Onsager's bound for 49 ions in an anisotropic harmonic trap

49 classical point ions move in three dimensions: 40 of kind A (charge q = 1), 6 of kind B (charge q = 6) and 3 of kind C (charge q = 13). A pair at distance r has the energy qq′/r, and the trap gives each particle q(2x² + 3y² + 3z²)/2. Enclose the lowest energy E₀.

Bounds are rounded outwards (lower ones down, upper ones up), and the balanced spring constants down. Gaps come from the printed bounds, and shares of the gap are rounded so that they add up.

Onsager's idea is to smear each charge over a ball of radius a. By Newton's theorem that can only lower the repulsions, and it adds the self-energy 3q²/(5a). The result is a charged fluid, whose energy is convex in its density, so it can't lie below the fluid's equilibrium.

The fluid. A uniform ellipsoid with charge Q = 115 cancels the trap if its semi-axes have the product 3Q/8 = 345/8 and its depolarizing factors are 1/4, 3/8 and 3/8. The semi-axes X, Y, Z = 4.37367, 3.14009, 3.14009 balance spring constants of 1.99999, 2.99999, 2.99999, just below the true ones, which keeps the bound valid. Its energy is 0.9Q² R_F(X², Y², Z²) = 11902.5 × 0.282373 ≈ 3360.945, with Carlson's elliptic integral.

Smearing also raises a particle's trap energy by (4/5)qa². The two costs are least at a³ = (3/8)q, when the ball has the fluid's density, and then total 0.9q²/a. The table uses the unrounded a.
kind | a | cost each | cost in all
A | 0.7211 | 1.24805 | 49.922
B | 1.3104 | 24.72583 | 148.355
C | 1.6956 | 89.70246 | 269.107
Subtracting 467.384 gives E₀ ≥ 2893.56.

The best of 300 numerical descents gives 2893.56 ≤ E₀ ≤ 2897.12. Smearing adds 38.95 to each of its second moments Σqx², which the table compares with the fluid's.
axis | fluid's edge | farthest particle | fluid's moment | crystal's | smeared crystal's
x | 4.37 | 3.01 | 440.0 | 400.0 | 439.0
y | 3.14 | 2.67 | 226.8 | 188.4 | 227.4
z | 3.14 | 2.69 | 226.8 | 188.7 | 227.7

Overlapping balls account for 12.1% of the gap (uncertified, from unrounded values): 42 AA pairs within 1.44, the closest at 1.11 (1.0%); 50 AB pairs within 2.03, the closest at 1.68 (3.7%); 37 AC pairs within 2.42, the closest at 2.03 (5.9%); 8 BB pairs within 2.62, the closest at 2.24 (0.8%); 8 BC pairs within 3.01, the closest at 2.71 (0.6%) and 2 CC pairs within 3.39, the closest at 3.20 (0.1%). The rest is the smeared crystal's energy above the fluid's. Relative to the correlation energy, 463.8, by which the crystal undercuts the 3360.945 of the fluid, the gap is 0.77%. Other shapes, each at its best size, do no better:
smearing | lower bound | gap
hollow spheres | 2870.2 | 5.8%
Gaussian clouds | 2877.7 | 4.2%
balls of one radius, 1.355 | 2854.1 | 9.3%

By the virial theorem the trap holds a third of E₀, so in any ground state its energy is between 964.52 and 965.71.